A sum of squares for a Heisenberg magnet on a graph of nine sites and twelve bonds

Site i has spin sᵢ and spin vector Sᵢ (ħ = 1). Enclose the lowest eigenvalue E₀ of
  (a) H = S₁·S₂ + 2S₂·S₃ + 2S₂·S₄ + 2S₃·S₄ + 2S₃·S₅ + 2S₃·S₆ − S₄·S₆ − S₄·S₇ + 2S₅·S₆ + S₅·S₈ − S₆·S₇ − S₇·S₉, with all spins 1/2
  (b) H = 2S₁·S₂ + S₂·S₃ + S₂·S₄ + S₃·S₄ + S₃·S₅ + S₃·S₆ + S₄·S₆ + S₄·S₇ + S₅·S₆ + 2S₅·S₈ + S₆·S₇ + 2S₇·S₉, with all spins 1/2

Bounds are rounded outwards (lower ones down, upper ones up). Percentages come from the rounded numbers as printed.

(a) The aim is to write the energy as a constant plus squares A†A, whose means cannot be negative. Write [i j] for 4Sᵢ·Sⱼ. For spins ½, [i j]² = 3 − 2[i j] and [i j][j k] + [j k][i j] = 2[i k]. H is unchanged by the site permutation (1 8)(2 5)(4 6). Average the ground state over the group that this generates, and write ≃ between operators that then have equal means. Let K = 4H ≃ 2[1 2] + 4[2 3] + 4[2 4] + 4[3 4] − [4 6] − 2[4 7] − [7 9], and take
  A₁ = 7 + [2 3] + 2[3 4] + [3 5] + 3[3 6] + 2[4 6]
    A₁² = 106 + 12[2 3] + 32[3 4] + 12[3 5] + 32[3 6] + 32[4 6] + 4[2 4] + 2[2 5] + 6[2 6] + 4[2 3][4 6] + 4[4 5] + 6[5 6] + 4[3 5][4 6] ≃ 106 + 24[2 3] + 64[3 4] + 32[4 6] + 10[2 4] + 2[2 5] + 10[2 6] + 8[2 3][4 6]
  A₂ = 17 + 3[1 2] + 4[2 3] + 5[2 4] + 2[3 4] − [4 6]
    A₂² = 454 + 84[1 2] + 124[2 3] + 136[2 4] + 100[3 4] − 36[4 6] + 24[1 3] + 30[1 4] + 12[1 2][3 4] − 6[1 2][4 6] − 8[2 3][4 6] − 10[2 6] − 4[3 6] ≃ 454 + 84[1 2] + 124[2 3] + 136[2 4] + 96[3 4] − 36[4 6] + 24[1 3] + 30[1 4] + 12[1 2][3 4] − 6[1 2][4 6] − 8[2 3][4 6] − 10[2 6]
  A₃ = [1 2] + [1 3] + [1 4] − [3 4]
    A₃² = 12 − 2[1 2] + 2[2 3] + 2[2 4] − 2[1 2][3 4] − 4[1 3] − 4[1 4]
Let W = A₁² + A₂² + 6A₃², and compare it with the energy term by term:
operator | coefficient in W | in 40K
[1 2] | 84 + 6·(−2) = 72 | 80
[2 3] | 24 + 124 + 6·2 = 160 | 160
[2 4] | 10 + 136 + 6·2 = 158 | 160
[3 4] | 64 + 96 = 160 | 160
[4 6] | 32 − 36 = −4 | −40
[4 7] | 0 | −80
[7 9] | 0 | −40
[2 5] | 2 | 0
[2 6] | 10 − 10 = 0 | 0
[2 3][4 6] | 8 − 8 = 0 | 0
[1 3] | 24 + 6·(−4) = 0 | 0
[1 4] | 30 + 6·(−4) = 6 | 0
[1 2][3 4] | 12 + 6·(−2) = 0 | 0
[1 2][4 6] | −6 | 0
1 | 106 + 454 + 6·12 = 632 | 0
So 40K ≃ W − 632 + 8[1 2] + 2[2 4] − 36[4 6] − 80[4 7] − 40[7 9] − 2[2 5] − 6[1 4] + 6[1 2][4 6]. As ⟨W⟩ ≥ 0 and each bracket is −3 or 1, 4E₀ ≥ (−632 − 24 − 6 − 36 − 80 − 40 − 2 − 6 − 18)/40 = −211/10 = −21.1.

For an upper bound, take the state with
  S₃ and S₄ + S₆ (spin 1) coupled to spin 1/2 up, with scalar product −1 and ⟨S₃ᶻ⟩ = −1/6, ⟨S₄ᶻ⟩ = ⟨S₆ᶻ⟩ = 1/3
  the singlets S₁·S₂ = S₅·S₈ = −3/4
  S₇ᶻ = S₉ᶻ = 1/2
In a group of sites at its largest spin p, Sᵢ acts as sᵢ/p times the group's spin, and an inner bond gives sᵢsⱼ. The moments follow from a rule: if spins p and q are coupled to total spin S with Sᶻ = S, the first has the mean z component [S(S+1) + p(p+1) − q(q+1)]/(2S + 2). A bond between separate factors of the state gives ⟨Sᵢᶻ⟩⟨Sⱼᶻ⟩. This gives ⟨H⟩ = −3/4 + 2·(−1/2) + 2·(−1/2) − 1/4 − (1/3)·(1/2) − 3/4 − (1/3)·(1/2) − (1/2)·(1/2) = −13/3 ≤ −4.3333.

Hence −5.275 ≤ E₀ ≤ −4.3333, a gap of 22% of the trial energy's depth below the spectrum's mean (at 0). Numerically (uncertified) E₀ ≈ −4.7966, so the lower bound has 51% of the slack.

(b) H is unchanged by the site permutations (1 8 9)(2 5 7)(3 6 4) and (1 8)(2 5)(4 6). Average the ground state over the group that these generate, and write ≃ between operators that then have equal means. Let K = 4H ≃ 6[1 2] + 6[2 3] + 3[3 4], and take
  A₁ = 3 + [3 4] + [3 6] + [4 6]
    A₁² = 18 + 6[3 4] + 6[3 6] + 6[4 6] ≃ 18 + 18[3 4]
  A₂ = 3 − [4 9] − [6 9] + [7 9]
    A₂² = 18 − 8[4 9] − 8[6 9] + 4[7 9] + 2[4 6] − 2[4 7] − 2[6 7] ≃ 18 − 16[1 3] + 4[1 2] + 2[3 4] − 4[2 3]
  A₃ = 6 + [4 7] + [6 7] + 2[7 9]
    A₃² = 54 + 10[4 7] + 10[6 7] + 16[7 9] + 2[4 6] + 4[4 9] + 4[6 9] ≃ 54 + 20[2 3] + 16[1 2] + 2[3 4] + 8[1 3]
Let W = 2A₁² + 3A₂² + 6A₃²:
operator | in W | in 18K
[1 2] | 3·4 + 6·16 = 108 | 108
[2 3] | 3·(−4) + 6·20 = 108 | 108
[3 4] | 2·18 + 3·2 + 6·2 = 54 | 54
[1 3] | 3·(−16) + 6·8 = 0 | 0
1 | 2·18 + 3·18 + 6·54 = 414 | 0
So 18K ≃ W − 414. As ⟨W⟩ ≥ 0, 4E₀ ≥ −23.

For an upper bound, take 4a + 2b − c, where a = (1,2)(3,4)(5,8)(7,9), b = (1,2)(3,5)(4,6)(7,9), c = (1,2)(4,8)(5,6)(7,9) are products of singlets (↑↓ − ↓↑)/√2, with the free spin up. Between two of them, Sᵢ·Sⱼ is −3/4 or 3/4 times the overlap if their bonds link i to j in an odd or even number of steps, and otherwise 0. So
  ⟨a|H|a⟩ = (3/4)(−2 − 1 − 2 − 2) = −21/4
  ⟨a|b⟩ = 1/4, ⟨a|H|b⟩ = (3/16)(−2 − 1 − 1 + 1 − 1 − 1 − 2 − 2) = −27/16
  ⟨a|c⟩ = −1/4, ⟨a|H|c⟩ = (−3/16)(−2 − 1 − 1 + 1 − 1 − 1 − 2 − 2) = 27/16
  ⟨b|H|b⟩ = (3/4)(−2 − 1 − 1 − 2) = −9/2
  ⟨b|c⟩ = −1/4, ⟨b|H|c⟩ = (−3/16)(−2 − 1 − 1 + 1 − 1 − 1 − 2 − 2) = 27/16
  ⟨c|H|c⟩ = (3/4)(−2 − 1 − 2) = −15/4
and ⟨H⟩ = [16·(−21/4) + 16·(−27/16) − 8·(27/16) + 4·(−9/2) − 4·(27/16) − 15/4]/[16 + 16·(1/4) − 8·(−1/4) + 4 − 4·(−1/4) + 1] = −153/28 ≤ −5.4642.

Hence −5.75 ≤ E₀ ≤ −5.4642, a gap of 5.2% of the trial energy's depth below the spectrum's mean (at 0). Numerically E₀ ≈ −5.6131, so the upper bound has 52% of the slack.